Raising a lower bound with cutting planes, one fixed square at a time: the valence electrons of SeH⁻ at 2.60 Å

SeH⁻, with its nuclei 2.60 Å apart along z. We keep 8 electrons in 5 localized RHF/def2-TZVP orbitals, and freeze the other 28. Filled in the mean field: 1 = s(Se), 2 = σ(Se–H), 3 = px(Se), 4 = py(Se). Empty: 5 = σ*(Se–H).

Let a_p and b_p remove an up and a down electron from orbital p, and E_pq = a_p†a_q + b_p†b_q. Then H = Σ h_pq E_pq + ½ Σ (pq|rs) (E_pq E_rs − δ_qr E_ps) is defined by these rounded integrals, with h_pq = h_qp and (pq|rs) = (qp|rs) = (rs|pq). Any others are set to zero. That can drop small repulsion integrals, apart from their mean field, which we add to h. With that and the rounding, this H is only a model of the active space. Energies are in millihartree.
h11 = −3038, h22 = −1958, h33 = −2426, h44 = −2426, h55 = −2218, h12 = −77, h15 = −70, h25 = −370
(11|11) = 480, (11|22) = 254, (11|33) = 416, (11|44) = 416, (11|55) = 358, (22|22) = 398, (22|33) = 237, (22|44) = 237, (22|55) = 348, (33|33) = 402, (33|44) = 357, (33|55) = 314, (44|44) = 402, (44|55) = 314, (55|55) = 378
(12|12) = 22, (13|13) = 90, (14|14) = 90, (15|15) = 65, (23|23) = 7, (24|24) = 7, (25|25) = 122, (34|34) = 22, (35|35) = 17, (45|45) = 17
(11|12) = −4, (11|15) = −9, (11|25) = 100, (22|12) = 21, (22|15) = 37, (22|25) = −83, (33|12) = 2, (33|15) = 3, (33|25) = 78, (44|12) = 2, (44|15) = 3, (44|25) = 78, (55|12) = 10, (55|15) = 18, (55|25) = −4
(12|15) = 37, (13|23) = 2, (13|35) = 4, (14|24) = 2, (14|45) = 4, (15|25) = −7, (23|35) = 10, (24|45) = 10

E₀ is the lowest energy of this finite-basis H for 8 electrons with total spin 0. ⟨H⟩ is linear in the moments γ_pq = ⟨E_pq⟩ and Γ(pq|rs) = ⟨E_pq E_rs⟩ − δ_qr γ_ps, the spin-free one- and two-electron reduced density matrices (RDMs). As H is real, we can take the state to be real, with γ_pq = γ_qp and Γ(pq|rs) = Γ(rs|pq) = Γ(qp|sr). Minimizing ⟨H⟩ over all values of the moments that meet a chosen set of necessary conditions is a semidefinite program, and gives a lower bound (the variational 2-RDM method, or bootstrap).

Our operators are the excitations E_pq, the triplet excitations M_pq = √6 b_p†a_q, the singlet pairs S_pq = b_q a_p + b_p a_q, the triplet pairs T_pq = √6 a_q a_p, the hole pairs S† and T†, and c_p = √2 a_p and c†. The square roots only clear fractions. Averaging a state over all directions of its spin leaves γ and Γ unchanged, so we always do so, for trial states too. Then γ and Γ determine the averages of our operators' products. Normal ordering gives
⟨S_pq†S_rs⟩ = Γ(pr|qs) + Γ(ps|qr)
⟨T_pq†T_rs⟩ = Γ(pr|qs) − Γ(ps|qr)
For holes, add 2δ_pq w_rs + 2δ_rs w_pq − δ_ps w_rq − δ_rq w_ps to each Γ(pq|rs), where w = δ − γ.

The N-representability conditions that we impose are:
- Sum rules, two for the number of electrons and one for the total spin: Σ γ_pp = 8, Σ_r Γ(pq|rr) = 7γ_pq and Σ_r Γ(pr|rq) = −2γ_pq.
- Box bounds: 0 ≤ γ_pp ≤ 2, 0 ≤ Γ(pp|qq) ≤ 4, and any other γ is within ±1 and Γ within ±2.
- ⟨A†A⟩ ≥ 0 for each single operator A above.
- The square O†O has ⟨O†O⟩ ≥ 0 for every real combination O of the operators in a chosen basis, so that their moment matrix ⟨A†B⟩ is positive semidefinite. It has a block for each type of operator, and the constant 1 counts as type E. Complete blocks give the P (S, T), Q (S†, T†) and G (E, M) conditions. With only two holes, Q alone would already be exact.

This H is small enough to diagonalize, so we do that first. To make a trial state, we take the main kets of the exact lowest state, and optimize and round their amplitudes. This trial state, which we don't normalize, gives an upper bound. In its kets, pq creates the singlet pair a_p†b_q† + a_q†b_p†, and pp creates a_p†b_p†.
ψ = 100|11 22 33 44⟩ − 33|11 33 44 55⟩ + 8|11 25 33 44⟩ − 4|12 33 44 55⟩ − 4|22 33 44 55⟩ − 3|11 22 33 55⟩ − 3|11 22 44 55⟩
Its energy is U ≈ −10866.563, and its correlation energy, counted from its first ket, is 45. The orbitals hold 1.99, 1.79, 2.00, 2.00 and 0.22 electrons. By the gap we mean U minus the lower bound, and by a gain or loss a rise or fall of the lower bound. We also solve with complete blocks beforehand, and use that bound and E₀ to judge our progress and decide when to stop.

We start with these operators in the basis:
Complete blocks: M, T
The bound is then −11051.6.

Instead of enlarging the basis, we now add cutting planes: single conditions ⟨O†O⟩ ≥ 0, in which O has up to 4 terms with fixed coefficients. The most violated cut on a few operators is the lowest eigenvector of their moment matrix at the minimizer. We also try 1 − θ times that matrix plus θ times the trial state's, which favours an O that nearly annihilates ψ. The eigenvectors are scaled and rounded to integers.

If the square averages to −v at the minimizer and to s in ψ, then moving the minimizer a fraction v/(v + s) of the way to ψ satisfies the cut. So its gain has the ceiling gap × v/(v + s). At each step we search all the operators, in the basis or not, for small sets that give a violated cut, and shortlist up to ten by cheap estimates that use ψ. We make their cuts for θ = 0, 0.5, 0.8 and 0.95, and discard any that the minimizer satisfies. We try the rest by solving again, and keep the best. Those that we show or work through are picked afterwards: the winner, and a random sample that favours cuts from the same set. Choices are made before rounding, and ties or very near ties are broken arbitrarily. Gains, losses and computed bounds follow from the rounded gaps, so a very small gain or loss shows as zero. Moments, matrix entries, weights and other diagnostics are each rounded from unrounded values, so they can disagree in the last digits, or show as zero when small. Numbers are computed in floating point unless they are called proved. Proved bounds are rounded outwards, and the windows between them come from the printed numbers, as do percentages. By the minimizer we mean the optimal moments, taken near their analytic centre if they aren't unique.

The dual solution is a certificate: it writes ⟨H⟩ as the bound plus nonnegative terms, such as weighted squares. A term's slack is its value in ψ, so the slacks add up to the gap and show where the bound, or ψ, falls short. In a tight certificate, an operator's square can therefore have a large weight only if the operator nearly annihilates ψ. A certificate's split into squares isn't unique, so squares that we quote in different places can come from different splits.

Step 1. The gap is 185.0. We try 17 cuts, and show 7.
The minimizer has γ55 = 1.48 (0.22 in ψ) and Γ(22|22) = 0.92 (1.78 in ψ). For A = S22†, B = S33† and C = S55†,
⟨A†A⟩ = 4 − 4γ22 + 2Γ(22|22) = 0
⟨A†B⟩ = 2Γ(23|23) = −0.31, ⟨B†B⟩ = 4 − 4γ33 + 2Γ(33|33) = 0
⟨A†C⟩ = 2Γ(25|25) = −1.03, ⟨B†C⟩ = 2Γ(35|35) = −0.77, ⟨C†C⟩ = 4 − 4γ55 + 2Γ(55|55) = 0.78
In ψ, these entries are 0.386; 0.035, 0.00; −1.17, −0.106, 3.55.
θ | O | ⟨O†O⟩ | in ψ | ceiling | gain
0 | A + B + C | −3.4 | 1.5 | 128 | 18.3
0.5 | 2A + B + C | −6.1 | 0.34 | 175 | 28.4
0.8 | 5A + 4B + 2C | −42 | 0.2 | 184 | 19.7
0.95 | 3A + 2B + C | −12 | <0.1 | 185 | 20.7
0.8 | 2 S25† − S22† | −4.2 | 0.10 | 181 | 91.3
0.8 | 3 S22† − 2 S25† + S55† | −19 | 0.1 | 184 | 141.6
0.8 | T12† − T25† | −3.1 | 0 | 185 | 37.8
We keep the square of 3 S22† − 2 S25† + S55†. To see why S22† and S55† go together, note that S22†|11 33 44 55⟩ = S55†|11 22 33 44⟩. These kets have amplitudes −33 and 100 in ψ, so they cancel in S22† + 0.33 S55†. Its square averages to 0 in ψ, against 0.39 for S22† alone.

Step 2. The gap is 43.4. We try 8 cuts, and show 4.
Slack in each block or other part of the certificate, leaving out any that rounds to zero: single operators 2.3, M 40.2, cuts 0.9.
The minimizer has γ55 = 1.13 (0.22 in ψ) and Γ(15|22) = −0.61 (0.01 in ψ; coefficient 74 in ⟨H⟩, counting every term with this moment). For A = T12† and B = T25†,
⟨A†A⟩ = 6 − 3γ11 − 3γ22 + Γ(11|22) − Γ(12|21) = 0
⟨A†B⟩ = 3γ15 + Γ(12|25) − Γ(15|22) = 1.08, ⟨B†B⟩ = 6 − 3γ22 − 3γ55 + Γ(22|55) − Γ(25|52) = 0
In ψ, these entries are 0; 0, 0.
θ | O | ⟨O†O⟩ | in ψ | ceiling | gain
0 | A − B | −2.2 | 0 | 43 | 25.6
0.8 | S25† + S33† + S44† | −2.0 | 0.07 | 42 | 10.7
0 | 2 T25† − T12† + T15† | −8.1 | 0 | 43 | 27.4
0.8 | T15† + T25† | −2.3 | 0 | 43 | 20.3
We keep the square of 2 T25† − T12† + T15†. Since T12† puts an electron into the nearly full s(Se), it nearly annihilates ψ, and its square averages to about 0 there.

Step 3. The gap is 15.97. We try 13 cuts, and show 6.
Slack by part: single operators 1.1, M 13.9, cuts 1.0.
Terms with most slack, taking at most one from each block: the square of M15 + 0.33 M12 − 0.31 M21 − 0.22 M11 + … with weight 45 has 5.5.
The minimizer has Γ(23|23) = −0.16 (0.02 in ψ; coefficient 7 in ⟨H⟩) and Γ(24|24) = −0.16 (0.02 in ψ; coefficient 7 in ⟨H⟩). For A = S22†, B = S33†, C = S44† and D = S55†,
⟨A†A⟩ = 4 − 4γ22 + 2Γ(22|22) = 0.59
⟨A†B⟩ = 2Γ(23|23) = −0.31, ⟨B†B⟩ = 4 − 4γ33 + 2Γ(33|33) = 0
⟨A†C⟩ = 2Γ(24|24) = −0.31, ⟨B†C⟩ = 2Γ(34|34) = −0.12, ⟨C†C⟩ = 4 − 4γ44 + 2Γ(44|44) = 0
⟨A†D⟩ = 2Γ(25|25) = −0.95, ⟨B†D⟩ = 2Γ(35|35) = −0.40, ⟨C†D⟩ = 2Γ(45|45) = −0.40, ⟨D†D⟩ = 4 − 4γ55 + 2Γ(55|55) = 2.60
In ψ, these entries are 0.386; 0.035, 0.003; 0.035, 0.003, 0.003; −1.17, −0.106, −0.106, 3.55.
θ | O | ⟨O†O⟩ | in ψ | ceiling | gain
0 | 2A + 2B + 2C + D | −8.0 | 0.17 | 15.6 | 6.67
0.95 | 5A + 5B + 5C + 2D | −47 | <0.1 | 16.0 | 7.40
0.95 | 6 S44† + 5 S22† + 4 S11† + 2 S55† | −38 | <0.1 | 16.0 | 5.40
0 | S11† + S25† + S44† | −0.92 | 0.080 | 14.7 | 3.71
0.8 | 4 S33† + 4 S44† + S22† | −8.3 | 1.2 | 14.0 | 2.52
0.5 | S25† + S33† + S44† | −1.3 | 0.07 | 15.2 | 4.39
We keep the square of 5 S22† + 5 S33† + 5 S44† + 2 S55†. Since S44† puts an electron into the nearly full py(Se), it nearly annihilates ψ, and its square averages to only 0.0032 there.

Step 4. The gap is 8.57. We try 16 cuts, and show 8.
Terms with most slack: the square of M15 − 0.53 M11 − 0.39 M21 − 0.34 M22 + … with weight 40 has 4.9.
The minimizer has Γ(25|52) = −0.12 (0.00 in ψ; coefficient 122 in ⟨H⟩) and γ22 = 1.88 (1.79 in ψ). For A = S25† and B = S55†,
⟨A†A⟩ = 2 − γ22 − γ55 + Γ(22|55) + Γ(25|52) = 0
⟨A†B⟩ = −2γ25 + 2Γ(25|55) = −0.332, ⟨B†B⟩ = 4 − 4γ55 + 2Γ(55|55) = 3.43
In ψ, these entries are 0.0227; −0.2836, 3.545.
θ | O | ⟨O†O⟩ | in ψ | ceiling | gain
0 | 9A + B | −2.5 | 0.28 | 7.7 | 0.94
0.5 | 10A + B | −3.2 | 0.14 | 8.2 | 1.23
0.8 | 11A + B | −3.9 | 0.05 | 8.5 | 1.43
0.95 | 12A + B | −4.5 | 0.01 | 8.6 | 1.37
0.5 | 3 S11† + 3 S22† + 2 S33† + S55† | −4.0 | 0.10 | 8.4 | 1.67
0.8 | 3 S11† + 3 S22† + S55† | −2.5 | 0.04 | 8.4 | 2.40
0.8 | 3 S12† + 2 S25† | −0.41 | 0.006 | 8.4 | 0.77
0.95 | 4 S25† − S22† | −0.91 | <0.001 | 8.6 | 2.47
We keep the square of 4 S25† − S22†. Note that S25†|11 25 33 44⟩ = −S22†|11 33 44 55⟩. These kets have amplitudes 8 and −33 in ψ, so they cancel in S25† − 0.24 S22†. Its square averages to less than 0.00001 in ψ, against 0.023 for S25† alone.

Step 5. The gap is 6.10. We try 12 cuts, and show 7.
Slack by part: M 5.5, cuts 0.6.
The minimizer has Γ(12|12) = −0.04 (0.02 in ψ; coefficient 22 in ⟨H⟩) and Γ(15|15) = −0.14 (−0.07 in ψ; coefficient 65 in ⟨H⟩). For A = S11†, B = S22† and C = S55†,
⟨A†A⟩ = 4 − 4γ11 + 2Γ(11|11) = 0.019
⟨A†B⟩ = 2Γ(12|12) = −0.077, ⟨B†B⟩ = 4 − 4γ22 + 2Γ(22|22) = 0.325
⟨A†C⟩ = 2Γ(15|15) = −0.27, ⟨B†C⟩ = 2Γ(25|25) = −1.095, ⟨C†C⟩ = 4 − 4γ55 + 2Γ(55|55) = 3.45
In ψ, these entries are 0.006; 0.0468, 0.386; −0.142, −1.17, 3.545.
θ | O | ⟨O†O⟩ | in ψ | ceiling | gain
0 | 3A + 3B + C | −3.0 | 0.04 | 6.0 | 3.45
0.8 | 5A + 5B + 2C | −8.8 | 0.08 | 6.0 | 3.60
0.95 | 8A + 8B + 3C | −22 | <0.1 | 6.1 | 3.62
0.8 | 3 S15† − S11† | −0.080 | 0.0057 | 5.7 | 0.61
0 | 5 S11† + 5 S25† + S55† | −3.6 | 0.57 | 5.3 | 1.83
0.8 | 3 S22† + S55† | −0.20 | <0.001 | 6.1 | 0.11
0.5 | T12† + T15† | −0.069 | 0 | 6.1 | 0.51
We keep the square of 8 S11† + 8 S22† + 3 S55†.

Step 6. The gap is 2.478. We try 15 cuts, and show 7.
Slack by part: M 2.16, cuts 0.32.
Terms with most slack: the square of M15 − 0.29 M12 + 0.15 M25 − 0.14 M21 + … with weight 118 has 0.9; the square of S22† − 0.67 S25† + 0.33 S55† with weight 28 has 0.31.
The minimizer has Γ(11|15) = 0.040 (0.006 in ψ; coefficient −18 in ⟨H⟩) and γ55 = 0.244 (0.216 in ψ). For A = S15† and B = S11†,
⟨A†A⟩ = 2 − γ11 − γ55 + Γ(11|55) + Γ(15|51) = 0
⟨A†B⟩ = −2γ15 + 2Γ(11|15) = 0.0081, ⟨B†B⟩ = 4 − 4γ11 + 2Γ(11|11) = 0.011
In ψ, these entries are 0; 0, 0.0057.
θ | O | ⟨O†O⟩ | in ψ | ceiling | gain
0 | 2A − B | −0.021 | 0.0057 | 1.95 | 0.204
0.8 | 4A − B | −0.054 | 0.0057 | 2.24 | 0.326
0.95 | 11A − B | −0.17 | 0.006 | 2.39 | 0.208
0.95 | 7 S25† + 6 S11† + 6 S33† + S55† | −8.5 | <0.01 | 2.48 | 0.276
0.5 | 27 S15† − S22† | −0.80 | 0.39 | 1.67 | 0.099
0 | 6 S25† + 4 S33† + 4 S44† + S55† | −3.9 | 0.28 | 2.31 | 0.217
0.95 | 9 S25† + 9 S33† + S55† | −7.0 | <0.01 | 2.48 | 0.058
We keep the square of 4 S15† − S11†.

Step 7. The gap is 2.152. We try 15 cuts, and show 7.
The minimizer has Γ(22|22) = 1.757 (1.779 in ψ). For A = S22† and B = S55†,
⟨A†A⟩ = 4 − 4γ22 + 2Γ(22|22) = 0.3557
⟨A†B⟩ = 2Γ(25|25) = −1.128, ⟨B†B⟩ = 4 − 4γ55 + 2Γ(55|55) = 3.46
In ψ, these entries are 0.38607; −1.1699, 3.545.
θ | O | ⟨O†O⟩ | in ψ | ceiling | gain
0 | 3A + B | −0.11 | <0.001 | 2.15 | 0.073
0.95 | 40A + 13B | −19 | 0.1 | 2.14 | 0.070
0 | 5 S25† + 5 S33† + 4 S11† + S55† | −4.6 | 0.30 | 2.02 | 0.132
0.8 | 2 S12† + S25† | −0.033 | 0 | 2.15 | 0.123
0.8 | 8 S25† + 8 S33† + S55† | −6.1 | 0.05 | 2.13 | 0.024
0 | 6 S25† + 6 S44† + S55† | −3.5 | 0.41 | 1.93 | 0.023
0.95 | T15† − T25† | −0.018 | 0 | 2.15 | 0.072
We keep the square of 5 S25† + 5 S33† + 4 S11† + S55†.

Step 8. The gap is 2.020. We try 16 cuts, and show 7.
The minimizer has Γ(24|54) = −0.04 (0.00 in ψ; coefficient 20 in ⟨H⟩) and Γ(44|44) = 1.974 (1.998 in ψ). For A = S25†, B = S44† and C = S55†,
⟨A†A⟩ = 2 − γ22 − γ55 + Γ(22|55) + Γ(25|52) = 0.04
⟨A†B⟩ = 2Γ(24|54) = −0.072, ⟨B†B⟩ = 4 − 4γ44 + 2Γ(44|44) = 0.01
⟨A†C⟩ = −2γ25 + 2Γ(25|55) = −0.34, ⟨B†C⟩ = 2Γ(45|45) = −0.18, ⟨C†C⟩ = 4 − 4γ55 + 2Γ(55|55) = 3.47
In ψ, these entries are 0.0227; 0.0085, 0.0032; −0.284, −0.106, 3.55.
θ | O | ⟨O†O⟩ | in ψ | ceiling | gain
0 | 5A + 5B + C | −4.1 | 0.72 | 1.72 | 0.201
0.5 | 6A + 6B + C | −6.2 | 0.41 | 1.89 | 0.242
0.8 | 8A + 8B + C | −11 | 0.1 | 2.00 | 0.273
0.95 | 9A + 9B + C | −14 | <0.1 | 2.02 | 0.276
0.95 | 5 S33† + 4 S11† − S22† | −1.3 | <0.01 | 2.02 | 0.401
0 | 3 S22† − 3 S33† + S55† | −1.1 | 0.04 | 1.95 | 0.169
0.8 | 2 S44† + S25† | −0.20 | 0.069 | 1.50 | 0.128
We keep the square of 5 S33† + 4 S11† − S22†. Note that S11†|22 33 44 55⟩ = S22†|11 33 44 55⟩. These kets have amplitudes −4 and −33 in ψ, so they cancel in S11† − 0.12 S22†. Its square averages to 0.000001 in ψ, against 0.0057 for S11† alone.

Step 9. The gap is 1.619. We try 11 cuts, and show 7.
Terms with most slack: the square of M14 − 0.62 M41 + 0.27 M45 − 0.14 M42 + … with weight 20 has 0.39; the square of S22† − 0.67 S25† + 0.33 S55† with weight 29 has 0.33.
The minimizer has Γ(24|54) = −0.020 (0.004 in ψ; coefficient 20 in ⟨H⟩) and Γ(44|44) = 1.969 (1.998 in ψ). For A = S25†, B = S44†, C = S11† and D = S22†,
⟨A†A⟩ = 2 − γ22 − γ55 + Γ(22|55) + Γ(25|52) = 0.031
⟨A†B⟩ = 2Γ(24|54) = −0.040, ⟨B†B⟩ = 4 − 4γ44 + 2Γ(44|44) = 0
⟨A†C⟩ = 2Γ(12|15) = −0.007, ⟨B†C⟩ = 2Γ(14|14) = −0.019, ⟨C†C⟩ = 4 − 4γ11 + 2Γ(11|11) = 0.01
⟨A†D⟩ = −2γ25 + 2Γ(22|25) = 0.106, ⟨B†D⟩ = 2Γ(24|24) = 0.023, ⟨C†D⟩ = 2Γ(12|12) = 0.056, ⟨D†D⟩ = 4 − 4γ22 + 2Γ(22|22) = 0.345
In ψ, these entries are 0.0227; 0.0085, 0.0032; 0.0113, 0.0043, 0.0057; 0.0936, 0.0351, 0.0468, 0.386.
θ | O | ⟨O†O⟩ | in ψ | ceiling | gain
0 | 2A + 2B + C − D | −0.57 | 0.017 | 1.57 | 0.318
0.5 | 3A + 3B + 2C − D | −1.4 | 0.02 | 1.60 | 0.362
0.8 | 5A + 5B + 3C − 2D | −3.8 | <0.01 | 1.62 | 0.366
0.8 | 7 S44† + 6 S25† + 4 S11† + S55† | −7.3 | 0.08 | 1.60 | 0.250
0 | S11† + S44† | −0.027 | 0.017 | 0.99 | 0.247
0 | T13† + T35† | −0.065 | 0 | 1.62 | 0.127
0.95 | T14† + T24† | −0.079 | 0 | 1.62 | 0.134
We keep the square of 5 S25† + 5 S44† + 3 S11† − 2 S22†.

Step 10. The gap is 1.253. We try 12 cuts, and show 6.
Slack by part: M 0.81, cuts 0.44.
The minimizer has Γ(24|54) = 0.019 (0.004 in ψ; coefficient 20 in ⟨H⟩) and Γ(44|44) = 1.974 (1.998 in ψ). For A = S25† and B = S44†,
⟨A†A⟩ = 2 − γ22 − γ55 + Γ(22|55) + Γ(25|52) = 0.010
⟨A†B⟩ = 2Γ(24|54) = 0.038, ⟨B†B⟩ = 4 − 4γ44 + 2Γ(44|44) = 0.005
In ψ, these entries are 0.0227; 0.0085, 0.00319.
θ | O | ⟨O†O⟩ | in ψ | ceiling | gain
0 | A − B | −0.061 | 0.0089 | 1.09 | 0.300
0.8 | 2B − A | −0.12 | 0.001 | 1.24 | 0.245
0.95 | 5B − 2A | −0.60 | <0.001 | 1.25 | 0.201
0.95 | 4 S44† + 3 S12† | −0.26 | 0 | 1.25 | 0.086
0.8 | T13† − T23† + T35† | −0.12 | 0 | 1.25 | 0.092
0 | T13† + T35† | −0.038 | 0 | 1.25 | 0.058
We keep the square of S25† − S44†.

Step 11. The gap is 0.953. We try 14 cuts, and show 7.
The minimizer has Γ(44|44) = 1.966 (1.998 in ψ) and Γ(14|14) = −0.009 (0.002 in ψ; coefficient 90 in ⟨H⟩). For A = S11†, B = S44† and C = S55†,
⟨A†A⟩ = 4 − 4γ11 + 2Γ(11|11) = 0.008
⟨A†B⟩ = 2Γ(14|14) = −0.019, ⟨B†B⟩ = 4 − 4γ44 + 2Γ(44|44) = 0.008
⟨A†C⟩ = 2Γ(15|15) = −0.16, ⟨B†C⟩ = 2Γ(45|45) = −0.17, ⟨C†C⟩ = 4 − 4γ55 + 2Γ(55|55) = 3.47
In ψ, these entries are 0.0057; 0.0043, 0.003; −0.142, −0.106, 3.55.
θ | O | ⟨O†O⟩ | in ψ | ceiling | gain
0 | 8A + 8B + C | −3.2 | 0.69 | 0.78 | 0.209
0.5 | 10A + 10B + C | −5.3 | 0.32 | 0.90 | 0.304
0.8 | 12A + 12B + C | −7.6 | 0.09 | 0.94 | 0.364
0.95 | 13A + 13B + C | −8.8 | 0.03 | 0.95 | 0.380
0.95 | 11 S44† − 9 S25† − 9 S33† + 2 S22† | −6.9 | 0 | 0.95 | 0.152
0.5 | T13† + T35† | −0.052 | 0 | 0.95 | 0.097
0 | T14† + T24† | −0.065 | 0 | 0.95 | 0.111
We keep the square of 13 S11† + 13 S44† + S55†. Note that S11†|22 33 44 55⟩ = S55†|11 22 33 44⟩. These kets have amplitudes −4 and 100 in ψ, so they cancel in S11† + 0.04 S55†. Its square averages to 0 in ψ, against 0.0057 for S11† alone.

Steps 12 to 17, showing only what we keep:
step | gap | θ | O | ⟨O†O⟩ | in ψ | ceiling | gain
12 | 0.573 | 0 | S24† + S45† | −0.0081 | 0 | 0.57 | 0.062
13 | 0.511 | 0.8 | 8 S25† + 8 S33† + 6 S11† + S55† | −1.9 | 0.05 | 0.50 | 0.107
14 | 0.404 | 0.8 | 5 S44† − 2 S25† | −0.085 | 0.0004 | 0.40 | 0.041
15 | 0.363 | 0.95 | 21 S25† − 5 S22† | −0.31 | 0.003 | 0.36 | 0.069
16 | 0.294 | 0 | 7 S22† − 5 S25† + 2 S55† | −0.52 | 0.029 | 0.278 | 0.131
17 | 0.163 | 0 | S23† + S35† | −0.0069 | 0 | 0.163 | 0.024

With 17 cuts, the bound is −10866.702 and the gap is 0.139. We stop here, because the gap meets our target of 0.162. We did try 12 more cuts, which would have gained up to 0.022, but we leave them out. These are the cuts' weights in the final certificate, and what each is now worth:
step | gain when added | weight now | loss if removed now
1 | 141.6 | 0 | 0.000
2 | 27.4 | 10 | 4.50
3 | 7.40 | 0.28 | 1.868
4 | 2.47 | 0 | 0.000
5 | 3.62 | 0.26 | 2.845
6 | 0.326 | 14 | 0.097
7 | 0.132 | 0 | 0.000
8 | 0.401 | 1.0 | 0.503
9 | 0.366 | 0.52 | 0.407
10 | 0.300 | 0 | 0.000
11 | 0.380 | 0.089 | 0.286
12 | 0.062 | 32 | 0.103
13 | 0.107 | 0.071 | 0.083
14 | 0.041 | 0.84 | 0.076
15 | 0.069 | 0.22 | 0.016
16 | 0.131 | 0.66 | 0.116
17 | 0.024 | 18 | 0.024
Putting the cuts' terms into the basis instead (14 more operators), so that the solver can choose the coefficients, leaves a gap of 0.086.

For comparison, we can always take the most violated cut that we find, with θ = 0. To offset the factors √6, we divide the violations in blocks M, T and T† by 3 before comparing them. That gives these cuts and gaps: S22† + S33† + S44† + S55† → 145.9; 2 S22† − 2 S25† + S55† → 43.0; S11† + S33† + S44† → 38.5; 3 S22† + 3 S44† + 2 S11† + S55† → 32.3; 3 S22† + 3 S33† + 2 S11† + S55† → 25.18; 5 E15 + 3 E22 − 3 E33 − 2 E25 → 19.19; 2 S25† − S22† → 14.86; 2 S11† + 2 S22† + S55† → 13.55; 5 S25† + 4 S11† + 3 S33† + S55† → 12.04; 3 S25† + 2 S11† + 2 S44† − S22† → 11.25. After as many cuts, the search above had 0.953.

Completing every block, which gives all of P, Q and G, would leave a gap of 0.086. Adding the T1 and T2 conditions as well, ⟨O†O + OO†⟩ ≥ 0 for every cubic O, would leave 0.086.

The sum-of-squares certificate for the conditions that we chose, rounded to rational numbers and verified in exact arithmetic, proves E₀ ≥ −10866.703.

With the trial state, we have proved −10866.703 ≤ E₀ ≤ −10866.563, a window of 0.140, or 0.31% of ψ's correlation energy. Our earlier diagonalization gave E₀ ≈ −10866.649, so the lower bound is off by 0.054 and the upper by 0.086.